Testing the largest local energy for a sextic potential on the line

(a) A particle on the line has H = −d²/dx² + V with V = 9x⁶ (ħ²/2m = 1). E₀ is its lowest energy. The ground state has no node, so work among even states. By symmetry all formulas are written for x > 0. Let φ > 0 have −φ′/φ = W, where W = 3x/2 − 4x³. Prove or refute the claim E₀ ≤ sup Hφ/φ.
(b) A particle on the line has H = −d²/dx² + V with V = 9x⁶ (ħ²/2m = 1). E₀ is its lowest energy among odd states. Writing ψ = xf(|x|) makes f a radial function in 3 dimensions, with ∇²f = f″ + 2f′/x and weight x². Below, x stands for |x|. Let φ > 0 stand for f and have −φ′/φ = W, where W = −4x³. Prove or refute the claim E₀ ≤ sup Hφ/φ.

Bounds are rounded outwards (lower ones down, upper ones up). Gaps and percentages come from the rounded numbers as printed.

(a) The local energy is U = Hφ/φ = V + W′ − W². Here
  W′ = 3/2 − 12x² and W² = 16x⁶ − 12x⁴ + 9x²/4
  U = −7x⁶ + 12x⁴ − 57x²/4 + 3/2
  3/2 − U = 7x⁶ − 12x⁴ + 57x²/4 = 7x²(x² − 6/7)² + 255x²/28 ≥ 0
so sup U ≤ 3/2 = 1.5. That would bound E₀ if φ were a trial state, but it is not normalizable.

The other half of Barta's inequality, E₀ ≥ inf U, holds for any other W too, and needs no decay. With W = bx³ + ax, U = (9 − b²)x⁶ − 2abx⁴ + (3b − a²)x² + a, and inf U is largest near a = 1.86 and b = 1.73. For W = 11x³/6 + 11x/6,
  W′ = 11x²/2 + 11/6 and W² = 121x⁶/36 + 121x⁴/18 + 121x²/36
  U = 203x⁶/36 − 121x⁴/18 + 77x²/36 + 11/6
  U − 11/6 = 203x⁶/36 − 121x⁴/18 + 77x²/36 = (1331/252)x²(x² − 7/11)² + 5x⁶/14 ≥ 0
so E₀ ≥ 11/6 > 1.833. That exceeds 3/2, so the claim is false.

Upper bound. Take ψ = (1 + 2x²)χ with χ = e^(−5x²/2), so that ψ′/χ = −10x³ − x. Averaging over the normalized χ², ⟨xⁿ⁺²⟩/⟨xⁿ⟩ = (n + 1)/10, so ⟨x²⟩ = 1/10, ⟨x⁴⟩ = 3/100, ⟨x⁶⟩ = 3/200, ⟨x⁸⟩ = 21/2000 and ⟨x¹⁰⟩ = 189/20000. Then
  norm = ⟨4x⁴ + 4x² + 1⟩ = 3/25 + 2/5 + 1 = 38/25
  kinetic = ⟨100x⁶ + 20x⁴ + x²⟩ = 3/2 + 3/5 + 1/10 = 11/5
  potential = ⟨36x¹⁰ + 36x⁸ + 9x⁶⟩ = 1701/5000 + 189/500 + 27/200 = 2133/2500
and E₀ ≤ (11/5 + 2133/2500)/(38/25) = 7633/3800 < 2.009.

So 1.833 ≤ E₀ ≤ 2.009, a gap of 8.9% of the zero-point energy. Numerically (uncertified) E₀ ≈ 1.9829. On the same scale the lower bound misses it by 7.6%, and the upper by 1.3%.

(b) The local energy is U = Hφ/φ = V + div W − W², where div W = W′ + 2W/x. Here
  div W = −20x² and W² = 16x⁶
  U = −7x⁶ − 20x²
  −U = 7x⁶ + 20x² ≥ 0
so sup U ≤ 0. That would bound E₀ if φ were a trial state, but it is not normalizable.

With W = ax, U = 9x⁶ − a²x² + 3a, and inf U is largest near a = 2.79. For W = 3x,
  div W = 9 and W² = 9x²
  U = 9x⁶ − 9x² + 9
  U − 27/5 = 9x⁶ − 9x² + 18/5 = 9x²(x² − 1/2)² + 9(x² − 5/8)² + 27/320 ≥ 0
so E₀ ≥ 27/5 = 5.4. That exceeds 0, so the claim is false.

Upper bound. The state f = e^(−ax²/2) has ⟨xⁿ⁺²⟩/⟨xⁿ⟩ = (n + 3)/(2a), and kinetic energy 3a/2. So ⟨H⟩ = 3a/2 + 945/(8a³), which has a minimum near a = 3.92, and a = 4 gives E₀ ≤ 6 + 945/512 = 4017/512 < 7.85.

So 5.40 ≤ E₀ ≤ 7.85, a gap of 33% of the height above the bottom of the well. Numerically (uncertified) E₀ ≈ 7.515. On the same scale the lower bound misses it by 28%, and the upper by 4.5%.